Four strictly correlated electrons in a dot of 12 squares

In the continuous plane, the density ρ is constant on unit squares, listed with their lowest corners: A (2,0) 0.45, B (0,1) 0.25, C (2,1) 0.9, D (3,1) 0.45, E (0,2) 0.2, F (1,2) 0.3, G (2,2) 0.45, H (3,2) 0.3, J (2,3) 0.25, K (3,3) 0.2, L (2,4) 0.15, M (3,5) 0.1. Pairs at distance d repel with w = 1/d. V is the least mean repulsion of any plan, a joint distribution of the 4 positions with density ρ.

Bounds on V are rounded outwards (lower ones down, upper ones up). Gaps come from the printed numbers.

With ∫rρ = (9.85, 8.55) and ∫r²ρ ≈ 51.17, the mean d² of a pair is at most (2/3)(51.17 − 170.13/4) ≈ 5.76, which would need a fixed centre of mass. As w is falling and convex in d², V ≥ 2.500.

A plan on cell centres becomes a continuous one, with the same distances, when all particles slide together across their cells. This one gives V ≤ 3.432:
probability | cells | d² | repulsion, rounded
0.1 | ACFH | 1, 5, 5, 2, 2, 4 | 1.00000 + 0.44721 + 0.44721 + 0.70711 + 0.70711 + 0.50000 = 3.80864
0.1 | ACGK | 1, 4, 10, 1, 5, 2 | 1.00000 + 0.50000 + 0.31623 + 1.00000 + 0.44721 + 0.70711 = 3.97055
0.15 | ACGL | 1, 4, 16, 1, 9, 4 | 1.00000 + 0.50000 + 0.25000 + 1.00000 + 0.33333 + 0.50000 = 3.58333
0.1 | ADEG | 2, 8, 4, 10, 2, 4 | 0.70711 + 0.35355 + 0.50000 + 0.31623 + 0.70711 + 0.50000 = 3.08400
0.15 | BCDJ | 4, 9, 8, 1, 4, 5 | 0.50000 + 0.33333 + 0.35355 + 1.00000 + 0.50000 + 0.44721 = 3.13409
0.1 | BCHJ | 4, 10, 8, 2, 4, 2 | 0.50000 + 0.31623 + 0.35355 + 0.70711 + 0.50000 + 0.70711 = 3.08400
0.1 | CDEG | 1, 5, 1, 10, 2, 4 | 1.00000 + 0.44721 + 1.00000 + 0.31623 + 0.70711 + 0.50000 = 3.97055
0.1 | CDFK | 1, 2, 5, 5, 4, 5 | 1.00000 + 0.70711 + 0.44721 + 0.44721 + 0.50000 + 0.44721 = 3.54874
0.1 | CFHM | 2, 2, 17, 4, 13, 9 | 0.70711 + 0.70711 + 0.24254 + 0.50000 + 0.27735 + 0.33333 = 2.76744

For a lower bound, take any plan and round each coordinate up or down at random, independently and without bias, to a mesh of spacing h. That adds a variance of h²/6 on average, so if w″ ≤ κ the repulsion rises by at most κh²/6 for each pair and axis, or 2κh² in all. Lowering 1/d to (3c² − d²)/(2c³) for d < c makes κ = 2/c³. Whatever the plan, each cell's weight goes equally to its corners, giving node occupations m. So for any potential u on the nodes, the rounded plan costs at least the mesh bound, Σmu + min(repulsion − Σu), minimized over all their configurations. For h = 1 and c = 2.2, with an optimal u rounded:
y = 0, x = 2, 3: m = 0.1125, 0.1125; u = 0.55, 0.558
y = 1, x = 0, 1, 2, 3, 4: m = 0.0625, 0.0625, 0.3375, 0.45, 0.1125; u = 0.327, 0.628, 0.905, 0.913, 0.639
y = 2, x = 0, 1, 2, 3, 4: m = 0.1125, 0.1875, 0.4125, 0.525, 0.1875; u = 0.372, 0.743, 1.06, 1.073, 0.774
y = 3, x = 0, 1, 2, 3, 4: m = 0.05, 0.125, 0.25, 0.3, 0.125; u = 0.323, 0.643, 0.913, 0.924, 0.661
y = 4, x = 2, 3, 4: m = 0.1, 0.15, 0.05; u = 0.565, 0.58, 0.4
y = 5, x = 2, 3, 4: m = 0.0375, 0.0625, 0.025; u = 0.229, 0.244, 0.174
y = 6, x = 3, 4: m = 0.025, 0.025; u = 0.04, 0
Rounded down, Σmu is 3.1766 and the minimum is −0.5536, with particles at (2, 0), (4, 2), (2, 3) and (2, 3).

Finer meshes, with upper bounds from sliding plans across cells of side h (the best of which stands for V in gap/V), give
h | nodes | c | mesh bound | 2κh², rounded up | V ≥ | V ≤ | gap/V | time
1 | 25 | 2.2 | 2.623 | 0.376 | 2.247 | 3.432 | 38% | 0.06 s
1/2 | 73 | 1.7 | 2.913 | 0.204 | 2.709 | 3.158 | 14% | 1 s
1/3 | 145 | 1.5 | 3.002 | 0.132 | 2.870 | 3.121 | 8.0% | 14 s

Averages over the finest plan (uncertified):
one electron in | the others' centre | nearest neighbour
A, around (2.5, 0.5) | (2.6, 2.5) | 1.4
B, around (0.5, 1.5) | (2.8, 2.2) | 2.1
C, around (2.5, 1.5) | (2.4, 2.3) | 1.3
D, around (3.5, 1.5) | (2.0, 2.4) | 1.3
E, around (0.5, 2.5) | (2.9, 1.9) | 2.1
F, around (1.5, 2.5) | (2.9, 2.0) | 1.6
G, around (2.5, 2.5) | (2.4, 2.1) | 1.3
H, around (3.5, 2.5) | (2.2, 2.0) | 1.4
J, around (2.5, 3.5) | (2.4, 1.5) | 1.7
K, around (3.5, 3.5) | (2.1, 1.6) | 1.8
L, around (2.5, 4.5) | (2.6, 1.7) | 2.2
M, around (3.5, 5.5) | (2.5, 1.9) | 3.1